Five pairs in 10 uncorrelated levels, with constant pairing

A grain has 10 twofold levels at ε₁, …, ε₁₀ = 0, 1.4, 1.9, 2.2, 4, 4.6, 8.1, 8.2, 9, 9. With b_i† creating a pair in level i and n_i = b_i†b_i = 0 or 1, H = Σ 2ε_i n_i − Σ G_ij b_i†b_j, where G_ij = 0.8 for all i and j. Bound the lowest energy E of 10 electrons that are all paired (252 states).

Bounds are rounded outwards (lower ones down, upper ones up). Gaps come from the printed numbers.

The best single filling of five levels gives E ≤ 19 − 4 = 15. Second-order perturbation theory lowers that by 0.8²/1.2 + 0.8²/4.8 + 0.8²/5.4 + 0.8²/6.4 + … (25 terms) ≈ 1.960, to 13.040, which the bounds below show to be over E. ⟨H⟩ is linear in the positive matrix P_ij = ⟨b_i†b_j⟩ of trace 5, and a single pair's energies are ≥ −2.61, 1.37, 3.29, 4.16, …, so E ≥ 5·(−2.61) = −13.05. Yang's cap of 5·6/10 = 3 on P's eigenvalues gives E ≥ 3·(−2.61) + 2·1.37 ≥ −5.09.

Projected BCS gives E ≤ 10.932 and diagonalization gives E ≤ 10.858, a gain of 4.142 on the single filling, and gaps are shares of that. Minimizing ⟨H⟩ under more and more conditions that every state obeys (⪰ 0 marks a Gram matrix) gives lower bounds:
(1) P ⪰ 0, ⟨n_i⟩ ≤ 1 and Σ⟨n_i⟩ = 5 (55 moments, 30 ms): E ≥ −9.439, gap 490%. This optimum has |P(1,2)| = 1.00, above √((1 − ⟨n₁⟩)(1 − ⟨n₂⟩)) = √((1 − 1.00)(1 − 1.00)), which (2) forbids.
(2) Holes, ⟨b_i b_j†⟩ ⪰ 0 (55 moments, 30 ms): E ≥ 7.773, gap 74%.
(3) Positive density matrices for all 45 sets of two levels (100 moments, 0.2 s): E ≥ 7.773, no gain to these digits.
(4) ⟨n_i n_j⟩ ⪰ 0 and Σ_j ⟨n_i n_j⟩ = 5⟨n_i⟩ (100 moments, 0.1 s): E ≥ 10.656, gap 4.9%. This optimum violates (5), with the eigenvalue −0.011 at k = 5.
(5) The 20 matrices ⟨m b_i†b_j + (1 − m) b_j b_i†⟩ ⪰ 0, with m = n_k or 1 − n_k and i, j ≠ k (100 moments, 0.2 s): E ≥ 10.656, no gain to these digits.
(6) Both halves of (5) separately, with Σ_(k≠i,j) ⟨n_k b_i†b_j⟩ = 4 P_ij for i ≠ j (460 moments, 0.4 s): E ≥ 10.675, gap 4.4%.
At (5), dropping (2) gives 10.594, (3) gives 8.145 and (4) gives 9.412.

Some of the moments at some of these optima (uncertified), beside the trial states':
optimum | (1) | (2) | (4) | (6) | projected BCS | diagonalization
⟨n₁⟩ | 1.00 | 0.77 | 0.93 | 0.93 | 0.93 | 0.94
⟨n₂⟩ | 1.00 | 0.61 | 0.90 | 0.90 | 0.89 | 0.90
⟨n₃⟩ | 1.00 | 0.54 | 0.88 | 0.88 | 0.87 | 0.88
⟨n₄⟩ | 1.00 | 0.52 | 0.86 | 0.86 | 0.86 | 0.86
⟨n₅⟩ | 0.37 | 0.50 | 0.63 | 0.63 | 0.64 | 0.64
⟨n₆⟩ | 0.29 | 0.50 | 0.45 | 0.45 | 0.47 | 0.46
⟨n₇⟩ | 0.09 | 0.46 | 0.10 | 0.10 | 0.10 | 0.09
⟨n₈⟩ | 0.09 | 0.44 | 0.10 | 0.10 | 0.09 | 0.09
⟨n₉⟩ | 0.08 | 0.33 | 0.08 | 0.08 | 0.07 | 0.07
⟨n₁₀⟩ | 0.08 | 0.33 | 0.08 | 0.08 | 0.07 | 0.07
P(5,1) | 0.61 | 0.33 | 0.12 | 0.12 | 0.14 | 0.13
P(5,4) | 0.61 | 0.49 | 0.19 | 0.19 | 0.20 | 0.19
P(5,6) | 0.33 | 0.50 | 0.41 | 0.39 | 0.32 | 0.34
P(5,7) | 0.19 | 0.48 | 0.17 | 0.17 | 0.18 | 0.18
P(5,10) | 0.17 | 0.40 | 0.14 | 0.15 | 0.16 | 0.15
P's top eigenvalue | 5.00 | 4.19 | 1.89 | 1.89 | 1.87 | 1.86

In all, E is 10.675 to 10.858, with the lower bound from step (6), whose own certificate isn't printed. Other sectors are bounded by separate runs of step (6) and of the trial states. A single electron added to level 6 blocks it and brings ε = 4.6, for an energy of 17.763 to 17.824, while 5 pairs have 10.675 to 10.858 and 6 have 20.421 to 20.557. The first minus the mean of the other two, an odd–even difference, is 2.055 to 2.276, so an unpaired electron in this level costs energy.